Classical Heisenberg spins on the chain, with J₁, J₃ and J₅

The infinite chain has a site at every integer x, and R is the distance between two sites. Each site has a classical unit vector S in three dimensions, and H = Σ J Sᵢ·Sⱼ, counting each pair once, with couplings labelled by symmetry class.

class | R² | example | pairs per site
1 | 1 | 0 to 1 | 1
3 | 9 | 0 to 3 | 1
5 | 25 | −4 to 1 | 1

Bound the ground-state energy per site, E₀, for (J₁, J₃, J₅) = (20, 1, −1), (−3, 2, −2), (4, 1, −1) and (4, −1, 1).

Decimal bounds are rounded outwards (lower ones down, upper ones up). The field that saturates the spins is rounded up, and gaps come from the printed bounds.

The Luttinger–Tisza method relaxes |S| = 1 on every site to ⟨|S|²⟩ = 1 on average. The energy is then a quadratic form in Fourier modes, so E₀ ≥ min λ(k), where λ is Λ = ½ Σ J e^(ik·r), summed over the separations r. Here k·r = ux.
Λ = J₁ cos u + J₃ cos 3u + J₅ cos 5u

Symmetric points of the zone give:
k₁ = 0°: J₁ + J₃ + J₅
k₂ = 180°: −J₁ − J₃ − J₅

For (20, 1, −1), in terms of each class's mean C = ⟨Sᵢ·Sⱼ⟩, the energy per site is E = 20C₁ + C₃ − C₅ ≥ −22. A squared sum of the spins a, b, c, … of a cluster is never negative, and averaging it over the cluster's symmetry images constrains these means. Brackets give the classes of its pairs. Elaborate squares can do better than simple ones, but are listed only where they match the best bound from λ.
On the straight row a at −1, b at 0, c at 1, d at 3, e at 4 [ab, bc, de in class 1; ac, cd in a further class 2, with R² = 4; bd, ce in 3; ad, be in a further class 4, with R² = 16; ae in 5], L₁ = ⟨|b + c + d + e − a|²⟩ = 5 + 2C₁ + 4C₃ − 2C₅ ≥ 0. So E + 85/4 = (1/4)L₁ + (39/2)(1 + C₁) + (1/2)(1 − C₅) ≥ 0.
In floating point, λ = 20, −20 at the symmetric points. The least found is −20, at k₂. A grid of N steps along each reciprocal period misses at most B(2π/N)²/8, where B sums bounds on Λ's second derivatives in those phases. With B = 54, the grids N = 8, 64, 8192 (refined only where needed, in interval arithmetic) each have the least λ = −20, and so prove E₀ ≥ −24.2, −20.066, −20.0001.
Collinear spins at azimuth k·r on the site at r, with k = 180°, all at polar angle 90° (as whenever none is given), have C = (−1, −1, −1) and E = −20. So −20.0001 ≤ E₀ ≤ −20. Relative to the size of the upper bound, the gaps were 10% (bonds), 6.3% (squares) and 0.00050% (Luttinger–Tisza, all from the grid and rounding). The lower bound used only ⟨|S|²⟩ = 1, so it holds for every mode. The uniform mode has eigenvalue 20, so at magnetization M, E ≥ −20.0001 + 40.0001M², and a field h ≥ 80.01, which adds −hM, saturates the spins.

For (−3, 2, −2), E = −3C₁ + 2C₃ − 2C₅ ≥ −7.
Here λ = −3, 3 at the symmetric points. Along k = q, with t = cos q, λ = −32t⁵ + 48t³ − 19t, which is least at t = 0.4008. The least found is −4.8557, at k = 66.4°. With B = 71, the grids N = 8, 64, 8192 have the least λ = −3, −4.8436, −4.8557, and so prove E₀ ≥ −8.5, −4.930, −4.8558.
Coplanar spins with k = 66.4° have C = (0.400349, −0.944376, 0.882948) and E ≤ −4.8556. So −4.8558 ≤ E₀ ≤ −4.8556. The gaps were 44% (bonds) and 0.0041% (Luttinger–Tisza, all from the grid and rounding).

For (4, 1, −1), E = 4C₁ + C₃ − C₅ ≥ −6. Better, E + 21/4 = (1/4)L₁ + (7/2)(1 + C₁) + (1/2)(1 − C₅) ≥ 0.
Here λ = 4, −4 at the symmetric points. Along k = q, with t = cos q, λ = −16t⁵ + 24t³ − 4t, which is least at t = −0.9168. The least found is −4.4638, at k = 156.5°. With B = 38, the grids N = 8, 64, 8192 have the least λ = −4, −4.4609, −4.4638, and so prove E₀ ≥ −7.0, −4.507, −4.4639.
Coplanar spins with k = 156.5° have C = (−0.917060, −0.333807, 0.461749) and E ≤ −4.4637. So −4.4639 ≤ E₀ ≤ −4.4637. The gaps were 34% (bonds), 18% (squares) and 0.0045% (Luttinger–Tisza, all from the grid and rounding).

For (4, −1, 1), E = 4C₁ − C₃ + C₅ ≥ −6.
On the straight row a at −2, b at 0, c at 1, d at 2 [bc, cd in 1; ab, bd in 2; ac in 3; ad in 4], ⟨|2b + 3c + 2d − a|²⟩ = 18 + 24C₁ − 6C₃ + 4C₂ − 4C₄, so 9 + 12C₁ − 3C₃ + 2C₂ − 2C₄ ≥ 0. On the straight row a at −2, b at 0, c at 2, d at 3 [cd in 1; ab, bc in 2; bd in 3; ac in 4; ad in 5], ⟨|2a − b + 2c + 3d|²⟩ = 18 + 12C₁ − 6C₃ + 12C₅ − 8C₂ + 8C₄, so 9 + 6C₁ − 3C₃ + 6C₅ − 4C₂ + 4C₄ ≥ 0. Adding these two with weights 2 and 1 cancels C₂ and C₄ and leaves 27 + 30C₁ − 9C₃ + 6C₅ ≥ 0, or L₂ = 9 + 10C₁ − 3C₃ + 2C₅ ≥ 0. So E + 4 = (1/3)L₂ + (2/3)(1 + C₁) + (1/3)(1 + C₅) ≥ 0.
Here λ = 4, −4 at the symmetric points. The least found is −4, at k₂.
Collinear spins with k = 180° have C = (−1, −1, −1) and E = −4. So E₀ = −4. The gaps were 50% (bonds) and 0 (squares).